One qubit and two modes with longitudinal and anisotropic coupling

With Pauli matrices X, Y, Z and untruncated oscillators a and b, in units of a's quantum,
H = 0.5Z + a†a + b†b + Z(a + a†) + [(X + 0.5iY)b† + h.c.].
Bound the ground energy E from below, by sums of squares and by constraints on the ground state's moments.

Bounds are rounded outwards (lower ones down, upper ones up). Gaps and percentages come from the printed numbers, unless stated otherwise.

H is real and commutes with Z(−1)^(b†b). A Ritz state with up to 12 quanta gives E ≤ −1.93861679, which is S ≈ 1.44 below the uncoupled level at −0.500. Dropping the squares A†A with A = Z + a and A†A with A = X + 0.5iY + b leaves −2.25 + 1.5Z, so E ≥ −3.7500, a gap of 1.3 S.

Any other squares A†A may be dropped too, if what remains acts on the qubit alone. Letting A combine a, a†, b, b† and qubit operators of the same symmetry gives −2.7175, closing 57% of that gap. Further terms in A, the best pair first, with the runners-up in brackets:
iYb and iYb†: −2.1518, 88% closed (in their place, the pair with iYa would reach about −2.1518 and that with Xb −2.3318).
Xb and Xb†: −1.9883, 97% closed (in their place, the pair with Za would reach about −2.0688 and that with Zb −2.0858).
Za and Za†: −1.9470, 99.5% closed (in their place, the pair with Xa would reach about −1.9883 and that with iYa −1.9883).

Pruned and rounded, such a certificate is H = R + Σ Qᵢⱼvᵢ†vⱼ, with Q positive semidefinite and given by its lower triangle:
v = (1, Z, a, a†, Xb, Xb†, iYb, iYb†),
Q = [0.21; 0.33, 1.58; −0.12, 0.72, 0.91; 0.12, 0.28, 0, 0.09; −0.11, −0.38, −0.07, −0.1, 0.3; 0.08, 0.32, 0.1, 0.07, −0.12, 0.08; 0.27, 0.67, 0.06, 0.17, −0.08, 0.12, 0.52; 0.07, 0.36, 0.17, 0.06, −0.12, 0.08, 0.12, 0.1].
Expanding reproduces H's terms with oscillators, for example:
Za: 0.72 + 0.28 = 1
Xb: −0.11 + 0.08 + 0.67 + 0.36 = 1
iYb: 0.27 − 0.07 − 0.38 − 0.32 = −0.5
a†a: 0.91 + 0.09 = 1
b†b: 0.3 + 0.08 + 0.52 + 0.1 = 1
a: −0.12 + 0.12 = 0
b²: −0.12 + 0.12 = 0
Xab: 0.1 − 0.1 = 0
Xb†a: −0.07 + 0.07 = 0
iYab: −0.17 + 0.17 = 0
What remains is R = −2.06, so E ≥ −2.06. This short version closes 93% of the first gap.

Allowing every A that is linear in the oscillators is the same as minimizing ⟨H⟩ over moments of degree 2 with all ⟨A†A⟩ ≥ 0, and gives −1.9470. An eigenstate also has ⟨[H, O]⟩ = 0, which that optimum violates. For example, with shares from unrounded bounds:
[H, Xb] = −1 + 0.5Z − Xb + iYb + 2i(Yab + Ya†b) − Zb² + Zb†b has the mean 0.052. Imposed alone, it closes 6.4% of what is left.
[H, iYb] = 0.5 − Z + Xb − iYb + 2(Xab + Xa†b − Zb² − Zb†b) has the mean 0.053. Imposed alone, it closes 2.7% of what is left.
[H, Za] = −1 − Za + Xab − Xb†a − 2i(Yab + Yb†a) has the mean 0.026. Imposed alone, it closes 2.6% of what is left.
A ground state has ⟨O†[H, O]⟩ ≥ 0 as well, since O cannot lower its energy. The cases that limit the fourth moments are
O = a²: ⟨2Za†²a + 2a†²a²⟩ ≤ 0.
O = ab: ⟨Xa†b†a + Za†b†b + 0.5iYa†b†a + 2a†b†ab⟩ ≤ 0.
O = b²: ⟨2Xb†²b + iYb†²b + 2b†²b²⟩ ≤ 0.

In the table O runs over the products whose commutator fits the degree, and ⟨Oᵢ†[H, Oⱼ]⟩ is a positive matrix.
constraints | moments | lower bound | gap/S | time
degree 2: squares | 17 | −1.9470 | 0.0058 | 10 ms
and [H, O] | 17 | −1.9433 | 0.0033 | 20 ms
and O†[H, O] | 17 | −1.9433 | 0.0033 | 20 ms
degree 4: squares alone | 75 | −1.9470 | 0.0058 | 50 ms
and O†[H, O] for O = a², ab, b² | 75 | −1.93937 | 5.2e-4 | 40 ms
and [H, O] | 75 | −1.93902 | 2.8e-4 | 50 ms
and O†[H, O] | 75 | −1.93861735 | 3.9e-7 | 70 ms
Squares of degree 4 alone gain nothing, as their quartic terms cannot cancel. The solver's residuals are bounded with the ground state's ‖aᵏψ‖ ≤ 1 and ‖bᵏψ‖ ≤ 1.5ᵏ, which follow from taking those powers for O. Maximizing ⟨H⟩ under the last row's constraints gives E ≤ −1.93836 with no trial state.

With ⟨H⟩ held below the Ritz bound, the sixth row encloses these moments of the equal mixture of ground states:
moment | first row's optimum (uncertified) | proved
⟨Z⟩ | −0.776 | [−0.800, −0.797]
⟨Za⟩ | −0.698 | [−0.713, −0.710]
⟨Xb⟩ | −0.377 | [−0.353, −0.350]
⟨iYb⟩ | 0.218 | [0.2228, 0.2234]
⟨a²⟩ | 0.698 | [0.710, 0.713]
⟨a†a⟩ | 0.636 | [0.657, 0.661]
⟨b†b⟩ | 0.173 | [0.148, 0.151]